The order of the low levels of He₂H₂⁴⁺ (R × 5R/4 rectangle, R = 1.5 bohr)

Two electrons move in the continuum around fixed nuclei: He(1), H(1), H(2) and He(2) go round a rectangle, whose side He(1)–H(1) is R and whose side H(1)–H(2) is 5R/4, where R = 1.5. In atomic units Ĥ = h₁ + h₂ + 1/r₁₂, with h = −∇²/2 − 2/r_He(1) − 1/r_H(1) − 1/r_H(2) − 2/r_He(2). Energies omit the nuclear repulsion, 2·2/1.5 + 1/1.875 + 4/1.875 + 2·2/2.401 ≈ 6.999. The point group is C2v, with He(1) at (0, −0.94, −0.50), H(1) at (0, −0.94, 1.00), H(2) at (0, 0.94, 1.00) and He(2) at (0, 0.94, −0.50). Levels are numbered 1¹A₁, 2¹A₁, … in each sector. How much of their order can be proved?

Bounds are rounded outwards (lower ones down, upper ones up). Gaps come from the printed numbers.

The states of h below −0.86 are counted by the eigenvalues above 1 of its Birman–Schwinger kernel. Expanding that in 2024 Sturmians, with a bound on the rest, shows that eigenvalue number 29 is at most 0.974, so there are only 28: 12×a₁ + 7×b₂ + 6×b₁ + 3×a₂. Gaussian orbitals |i⟩ approximate those, and 5×a₁ + 4×b₂ + a₂ + b₁ more allow for correlation. Bounds on their residuals prove h ≥ Σ eᵢ|i⟩⟨i| − 0.86(1 − P), where P projects on all 39. These are the main ones used below, with their radius about the centre of charge, their mean inverse distance from each kind of centre (which shows where they sit) and their e:

orbital | √⟨r²⟩ | ⟨1/r_He(1)⟩ | ⟨1/r_H(1)⟩ | e
1a₁ | 1.18 | 1.23 | 0.61 | −4.427
1b₂ | 1.33 | 1.33 | 0.58 | −3.908
2a₁ | 1.54 | 0.67 | 0.91 | −2.977
1b₁ | 1.72 | 0.63 | 0.53 | −2.409
2b₂ | 1.8 | 0.63 | 0.92 | −2.356
3a₁ | 1.9 | 0.70 | 0.54 | −2.099
4a₁ | 2.3 | 0.59 | 0.42 | −1.972

Without repulsion a configuration has its bare energy, the sum of its e. A state with an electron outside P is only known to lie above −4.427 − 0.86 = −5.287, a ceiling on every bound from these orbitals. Bazley's projection restores part of the repulsion: by Cauchy–Schwarz, 1/r₁₂ is at least the operator that is (Q r₁₂ Q)⁻¹ on a set Q of configurations and 0 elsewhere, so that replacement lowers every level. Here Q holds all 1521 products, and the true Ĥ in the same space gives upper bounds (20 s). Each gap is relative to the level's distance below the one-electron ion at −4.426.

level | leading configuration (uncertified) | its bare energy | lower | upper | gap
1¹A₁ | (1a₁)² 91% | −4.427 − 4.427 = −8.854 | −8.086 | −8.060 | 0.72%
1³B₂ | 1a₁ 1b₂ over 99% | −4.427 − 3.908 = −8.335 | −7.799 | −7.791 | 0.24%
1¹B₂ | 1a₁ 1b₂ 94% | −4.427 − 3.908 = −8.335 | −7.281 | −7.201 | 2.9%
2¹A₁ | (1b₂)² 72% | −3.908 − 3.908 = −7.816 | −6.993 | −6.944 | 1.9%
1³A₁ | 1a₁ 2a₁ 98% | −4.427 − 2.977 = −7.404 | −6.874 | −6.864 | 0.41%
3¹A₁ | 1a₁ 2a₁ 75% | −4.427 − 2.977 = −7.404 | −6.732 | −6.689 | 1.9%
2¹B₂ | 1b₂ 2a₁ 56% | −3.908 − 2.977 = −6.885 | −6.414 | −6.406 | 0.40%
2³B₂ | 1b₂ 2a₁ 75% | −3.908 − 2.977 = −6.885 | −6.382 | −6.373 | 0.46%
1³B₁ | 1a₁ 1b₁ 98% | −4.427 − 2.409 = −6.836 | −6.310 | −6.290 | 1.1%
1¹B₁ | 1a₁ 1b₁ 94% | −4.427 − 2.409 = −6.836 | −6.240 | −6.199 | 2.3%
3³B₂ | 1a₁ 2b₂ 74% | −4.427 − 2.356 = −6.783 | −6.237 | −6.222 | 0.84%
3¹B₂ | 1a₁ 2b₂ 53% | −4.427 − 2.356 = −6.783 | −6.078 | −6.021 | 3.6%
2³A₁ | 1a₁ 3a₁ 80% | −4.427 − 2.099 = −6.526 | −6.013 | −6.002 | 0.70%
4¹A₁ | 1a₁ 3a₁ 51% | −4.427 − 2.099 = −6.526 | −5.935 | −5.909 | 1.8%
3³A₁ | 1a₁ 4a₁ 82% | −4.427 − 1.972 = −6.399 | −5.921 | −5.909 | 0.81%
5¹A₁ | 1a₁ 4a₁ 53% | −4.427 − 1.972 = −6.399 | −5.864 | −5.830 | 2.4%
1¹A₂ | 1b₂ 1b₁ 58% | −3.908 − 2.409 = −6.317 | −5.849 | −5.836 | 0.92%
1³A₂ | 1b₂ 1b₁ 66% | −3.908 − 2.409 = −6.317 | −5.825 | −5.809 | 1.2%
4³A₁ | 1b₂ 2b₂ 93% | −3.908 − 2.356 = −6.264 | −5.776 | −5.762 | 1.0%

The same calculation puts every other level at −5.706 or above, so exactly 10·1 + 9·3 = 37 states lie lower, counting each level's spin and spatial degeneracy. The proved order is 1¹A₁ < 1³B₂ < 1¹B₂ < 2¹A₁ < 1³A₁ < 3¹A₁ < 2¹B₂ < 2³B₂ < 1³B₁ < {1¹B₁, 3³B₂} < 3¹B₂ < 2³A₁ < {4¹A₁, 3³A₁} < {5¹A₁, 1¹A₂} < 1³A₂ < 4³A₁, with overlapping enclosures in braces.

Separate Temple–Lehmann bounds with correlated Gaussians narrow 1¹A₁ to [−8.0631819, −8.0631448], 1³B₂ to [−7.7923044, −7.7922880], 1¹B₂ to [−7.2106984, −7.2106294], 2¹A₁ to [−6.94968, −6.94945] and 3¹A₁ to [−6.69519, −6.69484].

Where one configuration makes up at least half of both a triplet and a singlet of the same symmetry, the best of these enclosures test Hund's rule. The means are those of the pure configuration in each spin:

configuration | levels | ⟨r₁₂⟩ | ⟨1/r₁₂⟩ | singlet − triplet | lower level
1a₁ 1b₂ | 1³B₂, 1¹B₂ | 2.00, 1.07 | 0.553, 1.26 | [0.5815896, 0.5816750] | triplet
1a₁ 2a₁ | 1³A₁, 3¹A₁ | 2.04, 1.76 | 0.558, 0.739 | [0.16881, 0.17916] | triplet
1b₂ 2a₁ | 2³B₂, 2¹B₂ | 2.03, 1.98 | 0.562, 0.670 | [−0.041, −0.024] | singlet
1a₁ 1b₁ | 1³B₁, 1¹B₁ | 2.03, 1.81 | 0.570, 0.700 | [0.050, 0.111] | triplet
1a₁ 2b₂ | 3³B₂, 3¹B₂ | 2.15, 2.10 | 0.539, 0.635 | [0.144, 0.216] | triplet
1a₁ 3a₁ | 2³A₁, 4¹A₁ | 2.08, 1.98 | 0.579, 0.735 | [0.067, 0.104] | triplet
1a₁ 4a₁ | 3³A₁, 5¹A₁ | 2.33, 2.26 | 0.501, 0.588 | [0.045, 0.091] | triplet
1b₂ 1b₁ | 1³A₂, 1¹A₂ | 2.03, 2.00 | 0.573, 0.630 | [−0.040, −0.011] | singlet